Thermal correlation of the spin-½ XYZ model on the diamond chain with cross bonds at T = 20

The infinite diamond chain with cross bonds has sites A, B and C in each cell (x). With a bare letter meaning cell 0, the bonds of type 1 are the translates of A–B, A–B(−1), A–C and A–C(−1); those of type 2 are the translates of B–C. Each site has Pauli matrices X, Y, Z, and H is the sum of −XᵢXⱼ + 2 YᵢYⱼ − 4 ZᵢZⱼ over bonds of type 1 and (1/2) XᵢXⱼ − YᵢYⱼ + 2 ZᵢZⱼ over bonds of type 2. Bound ⟨Z₁Z₂⟩, where spin 1 is on A and spin 2 is on B, in any equilibrium state at temperature T = 20 that has all of H's symmetries.

Bounds are rounded outwards (lower ones down, upper ones up), unless marked "about". Gaps come from the printed numbers.

In equilibrium no local operator a can lower the free energy, which gives the energy–entropy balance ⟨a†[H,a]⟩/T ≥ ⟨a†a⟩ ln(⟨a†a⟩/⟨aa†⟩). The right side is convex, and so at least its tangent (1 + t)⟨a†a⟩ − c⟨aa†⟩ whenever c ≥ eᵗ.

Number the nearby sites 3 = B(−1), 4 = C, 5 = C(−1), 6 = A(1). Then [H, X₁] = −4iZ₁Y₂ − 8iY₁Z₂ − 4iZ₁Y₃ − 8iY₁Z₃ − 4iZ₁Y₄ − 8iY₁Z₄ − 4iZ₁Y₅ − 8iY₁Z₅ and [H, Z₁] = 2iY₁X₂ + 4iX₁Y₂ + 2iY₁X₃ + 4iX₁Y₃ + 2iY₁X₄ + 4iX₁Y₄ + 2iY₁X₅ + 4iX₁Y₅, and so on. Symmetry, with complex conjugation, reduces the averages needed below to m₁ = ⟨Z₁Z₂⟩, m₂ = ⟨Y₁Y₂⟩, m₃ = ⟨X₁X₂⟩, m₄ = ⟨Y₂Y₄⟩, m₅ = ⟨Z₂Z₄⟩, m₆ = ⟨Z₁Z₆⟩ and m₇ = ⟨X₂X₄⟩. Each inequality is scaled to whole numbers.

For a lower bound:
a = X₁ has ⟨a†a⟩ = 1, ⟨aa†⟩ = 1 and ⟨a†[H,a]⟩ = 32m₁ − 16m₂, and with t = 0, c = 1 gives 2m₁ − m₂ ≥ 0.
a = −iY₁ has ⟨a†a⟩ = 1, ⟨aa†⟩ = 1 and ⟨a†[H,a]⟩ = 32m₁ + 8m₃, and with t = 0, c = 1 gives 4m₁ + m₃ ≥ 0.
The positive operator (1 − X₁X₃)(1 + Y₁Y₃) gives 1 + m₁ + m₂ − m₃ ≥ 0.
Added with weights 1, 1, 1, these make 1 + 7m₁ ≥ 0. So m₁ ≥ −1/7.

For an upper bound:
a = −iY₂ + Z₁X₂ has ⟨a†a⟩ = 2 + 2m₁, ⟨aa†⟩ = 2 − 2m₁ and ⟨a†[H,a]⟩ = 16 + 24m₁ − 20m₂ + 12m₃ + 2m₄ − 8m₅ + 16m₆ − m₇, and with t = 1, c = 11/4 gives 46 − 166m₁ − 20m₂ + 12m₃ + 2m₄ − 8m₅ + 16m₆ − m₇ ≥ 0.
As no m exceeds 1 in size, m₁ ≤ 105/166, about 0.633.

Imposing this for every a on k connected sites, at 12 equally spaced t up to ±1.1, with stationarity and positive density matrices on k + 1 sites, is a semidefinite program. Gaps are relative to a 14-site cluster's uncertified 0.19.
k | shapes of k sites | unknown averages | m₁ ≥ | m₁ ≤ | gap | time
1 | 2 | 6 | −0.146 | 1.000 | 603% | 0.4 s
2 | 2 | 15 | 0.078 | 0.395 | 167% | 0.3 s
3 | 4 | 93 | 0.123 | 0.267 | 76% | 5 s

At k = 3, the range is [−0.995, 0.946] without the balance inequalities, [0.121, 0.657] with only the negative t, [0.107, 0.267] with only the positive t, and [0.121, 0.272] with four t up to ±0.9. Leaving out stationarity gives [0.122, 0.268]. At other temperatures, with the t spaced to suit, it is [0.045, 0.054] at T = 80, [0.080, 0.116] at T = 40, [0.144, 0.571] at T = 10 and [0.136, 0.854] at T = 5.